Two-dimensional H in a cavity of radius 0.4 and in an electric field of 150: finding a lower bound with a short, complete proof

An electron moves in the xz plane at distance r from a nucleus of charge 1 fixed at the origin. An electric field of 150 is parallel to z. A hard wall confines it to r ≤ 0.4. E is the ground-state energy. In atomic units
  H = −∇²/2 + V, with V = 150z − 1/r.
A large variational calculation gives a computed E, which guides the searches but is not used in the proofs. The task is to prove a lower bound without a basis set, and to find an upper bound.

The configurations are |z| ≤ r with r ≤ 0.4. The lowest state is unique and has no nodes, so it is a function of r and z. With Δ = ∇²,
  |∇r|² = 1, |∇z|² = 1, ∇r·∇z = z/r, Δr = 1/r, Δz = 0.

The local energy of φ = exp(−S) is
  W = Hφ/φ = V + ΔS/2 − |∇S|²/2.
For any state ψ of this form, integration by parts gives ⟨ψ|H − W|ψ⟩ = ∫|∇ψ − ψ∇φ/φ|²/2 ≥ 0, so E ≥ inf W (Barta's inequality). Here S must be finite inside the region. It may have cusps, but no kink across a line, which would add a delta function to W. To be checked by hand, the proof must be short, so allow at most 20 terms in the numerator of W minus a constant, as one fraction in r and z. Limits are for ε → 0⁺. Proved bounds are rounded outwards.

A beam search adds simple terms to S one at a time, within that limit, with constants sized from the variational calculation. At each step it keeps up to three forms of S, judged by their gap to the computed E and the length of the numerator, and in all it tries about 20. The steps below retrace the start of the winning form, and show in hindsight that all but the last fall short of the final bound. Each new term is compared with others that are picked afterwards, from those that do clearly worse, or from the best few of those that are too long for the search.

Start with S = αr + βz + γ ln(0.4 − r), for which
  W = (α − 2)/(2r) − β²/2 + 150z − γ/(2r(0.4 − r)) − γ/(2(0.4 − r)²) − (α − γ/(0.4 − r))²/2 − βz(α − γ/(0.4 − r))/r.
A search over simple configurations finds a few that bound inf W from above.
  At r = 0.4 − ε, z = 0.3 − ε (at the wall, at 41° to +z), ε²W tends to C₁ = −γ²/2 − γ/2, which must not be negative.
  At r = 0.2, z = −0.2 (along −z), W is W₁ = −α²/2 + αβ + 5αγ − β²/2 − 5βγ − 25γ²/2 + 5α/2 − 25γ − 35.
  At r = 0.3, z = 0.3 (along +z), W is W₂ = −α²/2 − αβ + 10αγ − β²/2 + 10βγ − 50γ² + 5α/3 − 200γ/3 + 125/3.
So inf W ≤ 11W₁/12 + W₂/12 + 20C₁ = −α²/2 + 5αβ/6 + 65αγ/12 − β²/2 − 15βγ/4 − 205γ²/8 + 175α/72 − 1385γ/36 − 515/18, which is concave. Whatever the coefficients, that is at most −8.6.

Some candidates for a term δf, with all the coefficients optimized (computed):
  f | terms in the numerator | best δ | inf W
  z³/(0.1 + r)³ | 49 | 0.23 | −10.3
  rz | 14 | −2.6 | −8.6
  r²z | 18 | −9.0 | −5.8
The winning form has f = r²z, for which Δf = 8z, so that S = αr + βz + γ ln(0.4 − r) + δr²z.
The winning form has two more terms, rz and r², which raise inf W to about −1.93 (computed). But no short proof is found beyond this step, so stop here.
This step's optimum has α ≈ −0.0363, β ≈ 4.14, γ ≈ −1.00 and δ ≈ −9.00. To leave room to round the coefficients, aim for E ≥ −6. No short proof of that is found, so settle for E ≥ −8. The best bound proved along the way is E ≥ −4, with S = 4z − ln(0.4 − r) − 17r²z + 4rz, but its proof is not short enough to check by hand.

Round the coefficients to fractions one at a time, optimizing the rest again. Repeat with larger denominators, and keep the shortest proof found. With S = 4z − ln(0.4 − r) − 9r²z,
  ∂S/∂r = 1/(0.4 − r) − 18rz = (5 − 36rz + 90r²z)/(2 − 5r)
  ∂S/∂z = 4 − 9r²
  ΔS = −72z + 1/(r(0.4 − r)) + 1/(0.4 − r)²
Multiply W + 8 by D = 2r(2 − 5r)², which is positive, one part at a time:
  D(V + 8) = −8 + 104r − 370r² + 1200rz + 400r³ − 6000r²z + 7500r³z
  DΔS/2 = 10 − 288rz + 1440r²z − 1800r³z
  D|∇S|²/2 = r(5 − 36rz + 90r²z)² + 2z(2 − 5r)(4 − 9r²)(5 − 36rz + 90r²z) + r(2 − 5r)²(4 − 9r²)²
    = 89r + 80z − 320r² − 200rz + 112r³ − 540r²z − 576rz² + 1440r⁴ + 1350r³z + 2880r²z² − 1476r⁵ − 1008r³z² − 1620r⁶ − 12960r⁴z² + 2025r⁷ + 16200r⁵z²
  N = D(W + 8) = 2 + 15r − 80z − 50r² + 1112rz + 288r³ − 4020r²z + 576rz² − 1440r⁴ + 4350r³z − 2880r²z² + 1476r⁵ + 1008r³z² + 1620r⁶ + 12960r⁴z² − 2025r⁷ − 16200r⁵z²
Put r = 2v/5 and z = 2v/5 − 4vw/5, with 0 ≤ v ≤ 1 and 0 ≤ w ≤ 1. Then
  3125N = 6250 − 81250v + 531000v² + 200000vw − 631200v³ − 1112000v²w + 2400v⁴ + 1147200v³w + 79488v⁵ + 225600v⁴w + 460800v³w² + 186624v⁶ − 129024v⁵w − 921600v⁴w² − 93312v⁷ − 663552v⁶w + 129024v⁵w² + 331776v⁷w + 663552v⁶w² − 331776v⁷w²
    = 2(1 − w)²N₁ + 4w(1 − w)N₂ + 2w²N₃
  N₁ = 3125 − 40625v + 265500v² − 315600v³ + 1200v⁴ + 39744v⁵ + 93312v⁶ − 46656v⁷
    = 3000(1 − 7v + 6v²)² + v²(1 − v)²(61717 + 36301v⁴)/3 + 125v(1 − v³)(33 + 124v)/3 + 67741v²(1 − v²)²/3 + 67366v²(1 − v)(1 − v²)²/3 + (1 − v²)³(375 + 36301v²)/3
  N₂ = 3125 + 9375v − 12500v² − 28800v³ + 57600v⁴ + 7488v⁵ − 72576v⁶ + 36288v⁷
    = 3(1 − v)²(75 + 6400v + 27392v⁵)/2 + 25(1 − v²)(241 + 384v⁵)/2 + 9600v²(1 − v)⁴
  N₃ = 3125 + 59375v − 290500v² + 488400v³ − 346800v⁴ + 39744v⁵ + 93312v⁶ − 46656v⁷
    = 5000v(1 − v)(2 − 3v)² + 3000v³(1 − 2v²)²(1 − v) + v⁴(1 − v)(1000 + 669v + 281v² + 1675v³) + 25(1 − v)⁴(125 + 991v + 547v⁴) + 50v(1 − v)⁵(542 + 107v)
In the final forms, every term is a product of squares and of factors that are nonnegative in the allowed ranges, so W ≥ −8 everywhere, and E ≥ −8.

For an upper bound, try ψ = P, with P equal to (0.4 − r) times a polynomial. With the parameters optimized (computed), a constant polynomial gives 8.75.
For one more term in it, eight candidates are tried. The best, and a few of those that do clearly worse, would give:
  z: 0.13
  r²z: 5.23
  z²: 8.72
Keep z.
The other seven are tried for the next term, and are listed in the same way:
  r²z: −0.01
  z²: −0.86
  rz: 0.02
  r²: −0.16
Keep z².

Take S = 0 and P = (1 − 4z + 6z²)(0.4 − r). By the variational principle E ≤ ⟨WP² + |∇P|²/2⟩/⟨P²⟩, where ⟨X⟩ is the mean of X over the allowed region. Here
  W = V + ΔS/2 − |∇S|²/2 = 150z − 1/r
  P² = 4/25 − 4r/5 − 32z/25 + r² + 32rz/5 + 112z²/25 − 8r²z − 112rz²/5 − 192z³/25 + 28r²z² + 192rz³/5 + 144z⁴/25 − 48r²z³ − 144rz⁴/5 + 36r²z⁴
  |∇P|²/2 = 89/50 + 8z/(5r) − 32r/5 − 56z²/(5r) − 392z/25 + 8r² + 192rz/5 + 144z³/(5r) + 1338z²/25 − 48r²z − 288rz²/5 − 144z⁴/(5r) − 96z³ + 72r²z² + 90z⁴
Averaged over directions, z → 0, z² → r²/2, z³ → 0, z⁴ → 3r⁴/8 and z⁵ → 0. The radial integral has the weight r, with r from 0 to 0.4. Every integrand is then a polynomial.
With the exact means, ⟨P²⟩ ≈ 0.03927 and ⟨WP² + |∇P|²/2⟩ ≈ −0.03045, which proves E ≤ −0.77.

Together, −8 ≤ E ≤ −0.77, a window of 7.23.